A biaxial molecular magnet of spin 12 in a tilted field: bounds from sums of squares

A giant spin has the anisotropy D S_z² + E′(S_x² − S_y²), with D = −1 and E′ = 0.2, so that z is its easy axis and x its hard one. The Zeeman field is (12, 0, 12). On the 25 states of S = 12, with [S_x, S_y] = iS_z,
H = 0.2 S_x² − 0.2 S_y² − S_z² − 12 S_x − 12 S_z.
Bound the lowest eigenvalue E.

Bounds are rounded outwards (lower ones down, upper ones up). Gaps and percentages come from the printed numbers, unless stated otherwise.

A coherent state along the unit vector n has ⟨S_x²⟩ = 138 n_x² + 6, so ⟨H⟩ = 27.6 n_x² − 27.6 n_y² − 138 n_z² − 144 n_x − 144 n_z − 6. At n = (0.3, 0, √0.91), E ≤ −309.6632. At the unrounded minimum the curvatures of ⟨H⟩/S are 30.974 and 37.712, so harmonic fluctuations would lower its −309.66366 by (√37.712 − √30.974)²/4, to −309.74648 (uncertified). With m the projection on the unrounded best n, the states m = 11 and 10 lie 34.3 and 67.0 above m = 12, and |⟨12|H|10⟩| ≈ 2.43. Mixing m ≥ 10 gives E ≤ −309.75211, m ≥ 8 gives E ≤ −309.75275 and m ≥ 4 gives E ≤ −309.75276.

Berezin–Lieb. H is an integral over coherent-state projectors, which resolve the identity, of a function found by S_x → 13 n_x and S_x² → 13·13.5 n_x² − 6.5. So E is at least that function's minimum on the sphere. The function is 35.1 n_x² − 35.1 n_y² − 175.5 n_z² − 156 n_x − 156 n_z + 6.5. Adding 256.23 (n² − 1) and completing squares, E ≥ 6.5 − 256.23 − 78²/291.33 − 78²/80.73 ≥ −345.9759.

Real squares. Adding 1.5 times the Casimir S_x² + S_y² + S_z² = 156 gives H + 234 = 1.7 S_x² + 1.3 S_y² + 0.5 S_z² − 12 S_x − 12 S_z. Completing each square, E ≥ −234 − 6²/1.7 − 6²/0.5 ≥ −327.1765. Equality would need the sharp values S_x ≈ 3.53, S_y = 0 and S_z = 12, against ΔS_x ΔS_y ≥ |⟨S_z⟩|/2 = 6.

Complex squares are positive too, and bring in the commutators:
A = 1.6616 S_x + 1.4287 iS_y − 5.93815, A†A = 2.76091456 S_x² + 2.04118369 S_y² − 19.73366008 S_x − 2.37392792 S_z + 35.2616254225,
B = 0.4616 S_z − 0.1237 iS_y − 5.28565, B†B = 0.01530169 S_y² + 0.21307456 S_z² − 0.05709992 S_x − 4.87971208 S_z + 27.9380959225.
With 1.4616 times the Casimir,
H + 228.0096 = 1.6616 S_x² + 1.2616 S_y² + 0.4616 S_z² − 12 S_x − 12 S_z = A†A/1.6616 + B†B/0.4616 + r S_y² − 5.93815²/1.6616 − 5.28565²/0.4616,
where r = 1.2616 − 1.4287²/1.6616 − 0.1237²/0.4616 ≈ 6.1×10⁻⁶ > 0. So E ≥ −228.0096 − 5.93815²/1.6616 − 5.28565²/0.4616 ≥ −309.7556.

Diagonalization gives E ≤ −309.752761, which is about 0.0891 below the best coherent state's −309.66366. Gaps are shares of that 0.0891. The ground state's unrounded moments give ⟨A†A/1.6616⟩ ≈ 0.00016, ⟨B†B/0.4616⟩ ≈ 0.0026 and ⟨r S_y²⟩ ≈ 4.0×10⁻⁵. The harmonic estimate is too high by 7.0%. The best sums of squares of polynomials of degree d in the spin give these bounds, beside the (uncertified) moments of their dual solutions. Each row has its own certificate, which isn't printed, so d = 1 can beat the rounded squares above.
d | operators | E ≥ | gap | ⟨S_x²⟩ | ⟨S_y²⟩ | ⟨S_z²⟩ | ⟨S_x⟩ | ⟨S_z⟩ | time
1 | 4 | −309.755518 | 3.1% | 17.70 | 6.66 | 131.64 | 3.57 | 11.45 | 30 ms
2 | 9 | −309.752762 | 0.0011% | 17.71 | 6.64 | 131.65 | 3.57 | 11.45 | 70 ms
exact | – | −309.752762 | – | 17.71 | 6.64 | 131.65 | 3.57 | 11.45 | –

For other spins, with the linear terms multiplied by S/12, the energy, that scale and each method's gap are below. The row S = 12 uses the figures above, and the others unrounded ones.
S | E ≤ | scale | Berezin–Lieb | real squares | d = 1 | d = 2
3 | −19.5061 | 0.0203 | 48154% | 20931% | 11% | ≤0.01%
6 | −77.6246 | 0.0434 | 42900% | 19929% | 6.0% | ≤0.01%
12 | −309.7527 | 0.0891 | 40654% | 19555% | 3.1% | 0.0011%
24 | −1237.5686 | 0.180 | 39608% | 19396% | 1.6% | ≤0.01%
48 | −4947.4369 | 0.363 | 39101% | 19322% | 0.79% | ≤0.01%